Thermal correlation of the spin-½ Heisenberg ferromagnet on the diamond chain with cross bonds at T = 10

The infinite diamond chain with cross bonds has sites A, B and C in each cell (x). The bonds are A–B, A–B(−1), A–C, A–C(−1), B–C and their translates, where a bare letter means cell 0. Each site has Pauli matrices σ = (X, Y, Z), and H is the sum of −σᵢ·σⱼ over bonds. Bound ⟨Z₁Z₂⟩, where spin 1 is on A and spin 2 is on B, in any equilibrium state at temperature T = 10 that has all of H's symmetries.

Bounds are rounded outwards (lower ones down, upper ones up), unless marked "about". Gaps come from the printed numbers.

In equilibrium no local operator a can lower the free energy, which gives the energy–entropy balance ⟨a†[H,a]⟩/T ≥ ⟨a†a⟩ ln(⟨a†a⟩/⟨aa†⟩). The right side is convex, and so at least its tangent (1 + t)⟨a†a⟩ − c⟨aa†⟩ whenever c ≥ eᵗ.

Number the nearby sites 3 = B(−1), 4 = C, 5 = C(−1), 6 = A(1). Then [H, Z₁] = 2iY₁X₂ − 2iX₁Y₂ + 2iY₁X₃ − 2iX₁Y₃ + 2iY₁X₄ − 2iX₁Y₄ + 2iY₁X₅ − 2iX₁Y₅, and so on. Symmetry, with complex conjugation, reduces the averages needed below to m₁ = ⟨Z₁Z₂⟩, m₂ = ⟨Z₁Z₆⟩, m₃ = ⟨Z₂Z₃⟩, m₄ = ⟨Z₂Z₅⟩ and m₅ = ⟨Z₂Z₄⟩. Each inequality is scaled to whole numbers.

For a lower bound:
a = X₁ has ⟨a†a⟩ = 1, ⟨aa†⟩ = 1 and ⟨a†[H,a]⟩ = 16m₁, and with t = 0, c = 1 gives m₁ ≥ 0.
So m₁ ≥ 0.

For an upper bound:
a = X₁X₂ + Y₁Y₂ + Z₁Z₂ has ⟨a†a⟩ = 3 − 6m₁, ⟨aa†⟩ = 3 − 6m₁ and ⟨a†[H,a]⟩ = 36m₁ − 12m₂ − 12m₃ − 12m₄, and with t = 0, c = 1 gives 3m₁ − m₂ − m₃ − m₄ ≥ 0.
a = X₂ − X₁ + iY₁Z₂ − iZ₁Y₂ has ⟨a†a⟩ = 4 + 4m₁, ⟨aa†⟩ = 4 − 12m₁ and ⟨a†[H,a]⟩ = 16 + 68m₁ + 4m₂ + 4m₃ + 4m₄ + 16m₅, and with t = 1, c = 11/4 gives 23 − 171m₁ + 2m₂ + 2m₃ + 2m₄ + 8m₅ ≥ 0.
The positive operator (1 − X₂X₄)(1 − Y₂Y₄) gives 1 − 3m₅ ≥ 0.
Added with weights 2, 1, 2, these make 25 − 165m₁ + 2m₅ ≥ 0. As no m exceeds 1 in size, m₁ ≤ 9/55, about 0.164.

Imposing this for every a on k connected sites, at 12 equally spaced t up to ±0.6875, with stationarity and positive density matrices on k + 1 sites, is a semidefinite program. Gaps are relative to a 14-site cluster's uncertified 0.096.
k | shapes of k sites | unknown averages | m₁ ≥ | m₁ ≤ | gap | time
1 | 2 | 2 | −0.002 | 0.334 | 350% | 0.1 s
2 | 2 | 5 | 0.038 | 0.133 | 99% | 0.2 s
3 | 4 | 21 | 0.069 | 0.118 | 51% | 1 s

At k = 3, the range is [−0.556, 0.334] without the balance inequalities, [0.069, 0.234] with only the negative t, [0.060, 0.119] with only the positive t, and [0.068, 0.122] with four t up to ±0.5625. Leaving out stationarity changes neither end by as much as 0.001. At other temperatures, with the t spaced to suit, it is [0.023, 0.027] at T = 40, [0.043, 0.056] at T = 20, [0.090, 0.231] at T = 5 and [0.108, 0.317] at T = 5/2.